A spin glass with unequal bonds on the square tube, repeating every 20 sites

The infinite square tube consists of the integer points (x, y, z) with y and z each 0 or 1, with metric R² = x² + y² + z². Spins σ = ±1 have H = −Σ J σσ′, with bonds on the pairs at R² = 1. The couplings have period (5,0,0). A cell's sites are a (0,0,0), b (1,0,0), c (2,0,0), d (3,0,0), e (4,0,0), f (0,1,0), g (1,1,0), h (2,1,0), i (3,1,0), j (4,1,0), k (0,0,1), l (1,0,1), m (2,0,1), n (3,0,1), o (4,0,1), p (0,1,1), q (1,1,1), r (2,1,1), s (3,1,1), t (4,1,1). Two letters name a bond, which may cross into the next cell. Unless listed, J = 1.

Sample 1: J = −1 on ae, bl, cm, de, dn, jt, no, st; J = −2 on bc; J = 2 on eo, hi, lm; J = −3 on fp, gq, kl, kp, pq; J = 3 on af, hr, ij, ko, mn, mr, ot, pt, qr, rs.
Sample 2: J = −1 on ab, ae, ak, cd, eo, fp, gq, kp, lq, st; J = −2 on dn, fj, gh, ns; J = 2 on bc, ch, di, hi, ij, pq, rs; J = −3 on mr; J = 3 on cm, is, jt.
Sample 3: J = −1 on ak, bc, cd, dn, lm, mn, pq, pt; J = −2 on fp, kl, rs; J = 2 on ab, bl, di, no, ns; J = −3 on de, gq, hr; J = 3 on bg, ej, eo, fj, ko, kp, lq, qr.
Sample 4: J = −1 on cm, dn, fp, gh, gq, ij, jt, kl, ko, pt, qr; J = −2 on eo, hi; J = 2 on af, ak, bc, mn, rs; J = −3 on di; J = 3 on bg, ch, fg, hr, kp, pq.

Bound each sample's ground-state energy per cell, E₀, over all configurations of the infinite lattice.

Per cell, E = −S + 2W, where S is the sum of the strengths |J|, and W is that sum over the broken (positive) terms. A loop with a negative product of J is frustrated: it must break a bond. If such loops are weighted so that those through each term add to at most its strength, their total weight is at most W. Those tried here repeat no letter, and loops must close in the infinite lattice.

Sample 1 has S = 74. Its shortest candidates have 4 terms (aejf, aeok, bchg, bcml, chrm, deji, deon, disn, ejto, fgqp, ghrq, klqp, kotp), and the best weights give W ≥ 9. Breaking cm, dn, ej, fg, gh, ko, lq in every cell would pay for these, but gives abgqpk no break. Allowing up to 6 terms (69 candidates) gives 10.
The certificate puts weight 2 on kotp; 1 on aeok, chrm, disn, ejto, fgqp, ghrq, klqp, abgqpf. So E₀ ≥ −74 + 2·10 = −54.
Setting σ = −1 only on b, e, g, k, o, p, t breaks ab, ak, cm, dn, ej, fg, gh, kp, so W = 10 and E₀ = −54. The shortest loops proved 90% of W. A ground state can break terms with spare strength only at zero density, and here these are af, bc, bl, cd, de, fj, fp, hi, hr, ij, kl, lm, mn, mr, no, pt, qr, rs, st.

Sample 2 has S = 59. Its shortest candidates have 4 terms (abgf, aeok, afpk, bchg, cdih, chrm, ejto, ijts, kotp), and the best weights give W ≥ 11/2. Breaking af, ch, st in every cell and eo, ko, ot in 1/2 of the cells would pay for these, but gives abgfje no break. Allowing up to 6 terms (57 candidates) gives 6.
The certificate puts weight 1 on abgf, aeok, chrm, cdih, ijts, dejton. So E₀ ≥ −59 + 2·6 = −47.
Setting σ = −1 only on a, b, c, f, g, k, l, m, n, o breaks ab, ak, ch, ot, st, so W = 6 and E₀ = −47. The shortest loops proved 92% of W. Strength is spare on bc, bl, cm, di, dn, fj, fp, gh, gq, hi, ij, is, jt, kl, kp, lm, lq, mn, mr, ns, pq, pt, qr, rs.

Sample 3 has S = 70. Its shortest candidates have 4 terms (aeok, bchg, bgql, cdih, cdnm, chrm, deji, disn, fgqp, kotp, lmrq), and the best weights give W ≥ 9. Breaking ae, bl, ch, dn, fg, ij, mr, ot in every cell would pay for these, but gives afjeok no break. Allowing up to 6 terms (63 candidates) gives 11.
The certificate puts weight 2 on bgql; 1 on aeok, bchg, disn, deji, fgqp, kotp, lmrq, cdeonm, ejfpko. So E₀ ≥ −70 + 2·11 = −48.
Setting σ = +1 only on d, k, m, p, q, r breaks bc, cm, di, ko, lq, pq, so W = 11 and E₀ = −48. The shortest loops proved 82% of W. Strength is spare on ab, af, de, ej, fj, hi, hr, jt, kl, kp, no, ns, qr, rs, st.

Sample 4 has S = 61. Its shortest candidates have 4 terms (ablk, afpk, bchg, bcml, bgql, chrm, fjtp, ghrq, hisr, klqp, lmrq), and the best weights give W ≥ 11/2. Breaking fp, gh, is in every cell and bl, cm, kl, lq, mr in 1/2 of the cells would pay for these, but gives afgqpk no break. Allowing up to 6 terms (49 candidates) gives 8.
The certificate puts weight 1 on afpk, bchg, chrm, hisr, klqp, afgqpk, bcdnml, hijtsr. So E₀ ≥ −61 + 2·8 = −45.
Setting σ = −1 only on i, l, m, n, o, r, s, t breaks bl, fp, gh, gq, hr, lq, so W = 8 and E₀ = −45. The shortest loops proved 69% of W. Strength is spare on ab, ae, bg, ch, de, di, ej, eo, fg, fj, ko, mn, no, ns, ot, pq, pt, qr.

All this took 0.3 s, with the cell's loops already listed.